Density-matrix bounds for FOO as the O1–O2 bond stretches, (7e, 6o)

The model geometry is Cs, with these bond lengths in Å: O1–O2 1.18; O2–F 1.59. Angle: F–O2–O1 111°. From there O1–O2 is set to r = 1.18, 1.4, 1.7, 2 and 2.4 Å, the pieces moving rigidly. At each point H is the Coulomb Hamiltonian of 7 electrons in the 6 natural orbitals of a ²A″ CASSCF/cc-pVDZ solution, with 9 inner orbitals (8 a′, 1 a″) kept full. This finite model is defined by its integrals in double precision, and its lower bounds say nothing about the continuum.

Orbitals at 1.18 Å (Cs labels; main atomic weights):
1 (a″): π(O1–O2); O2 2p 68%, O1 2p 31%
2 (a′): σ(O1–O2); O2 2p 49%, O1 2p 48%
3 (a′): σ(O2–F); F 2p 57%, O2 2p 36%
4 (a″): π*(O1–O2); O1 2p 69%, O2 2p 31%
5 (a′): σ*(O2–F); O2 2p 45%, F 2p 40%
6 (a′): σ*(O1–O2); O1 2p 39%, O2 2p 34%

E(r) is H's lowest doublet eigenvalue, in millihartree (mEh) from −248.889 hartree. The correlation energy will mean its depth below Φ, the high-spin determinant of these orbitals with most weight in that state. How do the lower bounds hold up along this path, and what do they prove about its shape?

Energy bounds are rounded outwards (lower ones down, upper ones up). The gaps and percentages that follow come from the printed numbers.

⟨H⟩ is linear in the one- and two-electron density matrices (the moments), so its minimum under conditions that every state obeys is a lower bound, here certified in interval arithmetic. The minimizing moments are called the optimum. With annihilators a, occupations n = a†a and their total N, ⟨B†B⟩ ≥ 0 for any linear combination B of monomials aa (D), a†a† (Q) or a†a (G). For aaa (T1) or a†aa (T2), the three-electron terms cancel in ⟨B†B + BB†⟩ ≥ 0. With S_z = S = 1/2, the sum rules are ⟨X(N↑ − 4)⟩ = ⟨X(N↓ − 3)⟩ = ⟨XS₊⟩ = 0 for X = 1 or a†a.

Full CI gives the trial state Ψ (²A″), which is numerically exact, so the gaps below are the lower bounds' own slack.
r | natural occupations | weight of Φ | correlation energy | E ≤
1.18 Å | 1.98 1.97 1.81 1.01 0.20 0.03 | 0.88 | 137 | −136.573
1.4 Å | 1.98 1.92 1.81 1.02 0.19 0.08 | 0.86 | 165 | −133.089
1.7 Å | 1.98 1.81 1.77 1.02 0.24 0.19 | 0.78 | 199 | −100.084
2 Å | 1.99 1.80 1.49 1.00 0.51 0.20 | 0.62 | 255 | −83.960
2.4 Å | 2.00 1.80 1.22 1.00 0.78 0.20 | 0.45 | 334 | −79.596
At 2.4 Å, Φ is a poor reference. It may lie well above the Hartree–Fock determinant, which would make the relative gaps there look smaller.

Lower bounds, with each gap as a share of the correlation energy:
r | DQ | DQG | DQG+T1 | DQG+T1+T2
1.18 Å | −416 (204%) | −141.25 (3.4%) | −138.116 (1.1%) | −136.802 (0.17%)
1.4 Å | −678 (330%) | −142.36 (5.6%) | −136.70 (2.2%) | −133.690 (0.36%)
1.7 Å | −895 (399%) | −112.17 (6.1%) | −104.57 (2.3%) | −100.801 (0.36%)
2 Å | −1023 (368%) | −94.19 (4.0%) | −87.60 (1.4%) | −84.431 (0.18%)
2.4 Å | −1071 (297%) | −85.45 (1.8%) | −81.121 (0.46%) | −79.682 (0.026%)
mean seconds | 0.08 | 0.1 | 0.3 | 1.8

Next is the DQG optimum, uncertified. An eigenvalue is the least value of a condition's mean square over B with coefficients of norm 1 (– if above −10⁻⁵).
r | DQG gap | largest difference from Ψ's occupations | T1 eigenvalue | T2 eigenvalue | gap closed by T1
1.18 Å | 4.677 | 0.0095 | −0.0071 | −0.013 | 67%
1.4 Å | 9.271 | 0.024 | −0.013 | −0.021 | 61%
1.7 Å | 12.086 | 0.038 | −0.023 | −0.040 | 63%
2 Å | 10.23 | 0.058 | −0.034 | −0.054 | 64%
2.4 Å | 5.854 | 0.019 | −0.041 | −0.059 | 74%

At 1.18 Å, Ψ has the leading weights |222100⟩ 0.879, |220120⟩ 0.092, |112201⟩ 0.012 (digits are occupations of that point's natural orbitals, in order). The DQG optimum violates T2, for example on orbitals 1 [π(O1–O2)], 3 [σ(O2–F)], 4 [π*(O1–O2)] and 5 [σ*(O2–F)]. Take B₁ = a†₃↑a₄↑a₁↓ and B₂ = a†₅↓a₄↓a₁↓ (braces are anticommutators).
rounded mean of | Ψ | DQG
{B₁†, B₁} = n₁↓(1−n₃↑)n₄↑ + (1−n₁↓)n₃↑(1−n₄↑) = n₃↑ − n₁↓n₃↑ + n₁↓n₄↑ − n₃↑n₄↑ | 0.094 | 0.093
{B₂†, B₂} = n₁↓n₄↓(1−n₅↓) + (1−n₁↓)(1−n₄↓)n₅↓ | 0.004 | −0.001
{B₁†, B₂} = [n₁↓ + (1−n₁↓)]a†₄↑a†₅↓a₄↓a₃↑ = a†₄↑a†₅↓a₄↓a₃↑ | 0.017 | 0.020
The last column's −0.001 for B₂ is already impossible, and the cross term makes it worse. For B = B₁ − 3B₂, ⟨B†B + BB†⟩ = 0.093 − 9×0.001 − 6×0.020 = −0.036, against 0.028 in Ψ. Alone, this 2×2 block gives E ≥ −141.12, closing 2.8% of the gap.

That optimum also violates T1, for example on orbitals 1 [π(O1–O2)], 3 [σ(O2–F)] and 4 [π*(O1–O2)]. For B = a₄↓a₃↓a₁↓, {B†, B} = n₁↓n₃↓n₄↓ + (1−n₁↓)(1−n₃↓)(1−n₄↓) = 1 − n₁↓ − n₃↓ − n₄↓ + n₁↓n₃↓ + n₁↓n₄↓ + n₃↓n₄↓ has the rounded mean 0.000 in Ψ, but −0.004 in that optimum. Alone, this inequality gives E ≥ −141.18, closing 1.5% of the gap.

At 1.7 Å, where the DQG gap is largest in mEh, Ψ has the leading weights |222100⟩ 0.781, |220120⟩ 0.063, |202102⟩ 0.049. The DQG optimum violates T1, for example on orbitals 1 [O2 2pπ], 3 [σ(O1–O2)], 4 [O1 2pπ] and 5 [σ*(O1–O2)]. Take B₁ = a₄↑a₃↑a₁↓ and B₂ = a₅↑a₄↓a₄↑.
rounded mean of | Ψ | DQG
{B₁†, B₁} = n₁↓n₃↑n₄↑ + (1−n₁↓)(1−n₃↑)(1−n₄↑) = 1 − n₁↓ − n₃↑ − n₄↑ + n₁↓n₃↑ + n₁↓n₄↑ + n₃↑n₄↑ | 0.865 | 0.843
{B₂†, B₂} = n₄↑n₄↓n₅↑ + (1−n₄↑)(1−n₄↓)(1−n₅↑) | 0.012 | 0.005
{B₁†, B₂} = [n₄↑ + (1−n₄↑)]a†₁↓a†₃↑a₅↑a₄↓ = a†₁↓a†₃↑a₅↑a₄↓ | 0.082 | 0.115
In the last column the cross term's size exceeds the Cauchy–Schwarz limit √(0.843×0.005) = 0.065. For B = B₁ − 5B₂, ⟨B†B + BB†⟩ = 0.843 + 25×0.005 − 10×0.115 = −0.182, against 0.345 in Ψ. Alone, this 2×2 block gives E ≥ −112.03, closing 1.2% of the gap.

That optimum also violates T2, for example on orbitals 1 [O2 2pπ], 3 [σ(O1–O2)], 4 [O1 2pπ] and 5 [σ*(O1–O2)]. Take B₁ = a†₄↓a₄↑a₃↑ and B₂ = a†₁↓a₅↑a₄↑.
rounded mean of | Ψ | DQG
{B₁†, B₁} = n₃↑n₄↑(1−n₄↓) + (1−n₃↑)(1−n₄↑)n₄↓ = n₄↓ + n₃↑n₄↑ − n₃↑n₄↓ − n₄↑n₄↓ | 0.865 | 0.853
{B₂†, B₂} = (1−n₁↓)n₄↑n₅↑ + n₁↓(1−n₄↑)(1−n₅↑) | 0.013 | 0.004
{B₁†, B₂} = [n₄↑ + (1−n₄↑)]a†₁↓a†₃↑a₅↑a₄↓ = a†₁↓a†₃↑a₅↑a₄↓ | 0.082 | 0.115
In the last column the cross term's size exceeds the Cauchy–Schwarz limit √(0.853×0.004) = 0.058. For B = B₁ − 5B₂, ⟨B†B + BB†⟩ = 0.853 + 25×0.004 − 10×0.115 = −0.197, against 0.370 in Ψ. Alone, this 2×2 block gives E ≥ −112.07, closing 0.8% of the gap.

At 2.4 Å, Ψ has the leading weights |222100⟩ 0.454, |220120⟩ 0.255, |221110⟩ 0.181. The DQG optimum violates T2, for example on orbitals 2 [σ(O2–F)], 3 [σ(O1–O2)], 5 [σ*(O1–O2)] and 6 [σ*(O2–F)]. Take B₁ = a†₅↑a₆↓a₂↑ and B₂ = a†₃↓a₆↓a₂↓.
rounded mean of | Ψ | DQG
{B₁†, B₁} = n₂↑(1−n₅↑)n₆↓ + (1−n₂↑)n₅↑(1−n₆↓) = n₅↑ − n₂↑n₅↑ + n₂↑n₆↓ − n₅↑n₆↓ | 0.003 | 0.004
{B₂†, B₂} = n₂↓(1−n₃↓)n₆↓ + (1−n₂↓)n₃↓(1−n₆↓) | 0.011 | 0.003
{B₁†, B₂} = −[n₆↓ + (1−n₆↓)]a†₂↑a†₃↓a₅↑a₂↓ = −a†₂↑a†₃↓a₅↑a₂↓ | 0.001 | −0.018
In the last column the cross term's size exceeds the Cauchy–Schwarz limit √(0.004×0.003) = 0.003. For B = B₁ + B₂, ⟨B†B + BB†⟩ = 0.004 + 0.003 − 2×0.018 = −0.029, against 0.016 in Ψ. Alone, this 2×2 block, the better of two tried, gives E ≥ −85.30, closing 2.6% of the gap.

One point's lower bound and another's upper bound enclose E(2.4 Å) − E(1.18 Å), which the trial energies put at 56.977.
conditions | at least | at most | width over that
DQG | −85.45 − (−136.573) = 51.123 | −79.596 − (−141.25) = 61.654 | 18%
DQG+T1 | −81.121 − (−136.573) = 55.452 | −79.596 − (−138.116) = 58.52 | 5.4%
DQG+T1+T2 | −79.682 − (−136.573) = 56.891 | −79.596 − (−136.802) = 57.206 | 0.55%
DQG+T1+T2 proves that 1.18 Å is the lowest of these points in this orbital space, whereas DQG+T1 cannot rule out 1.4 Å.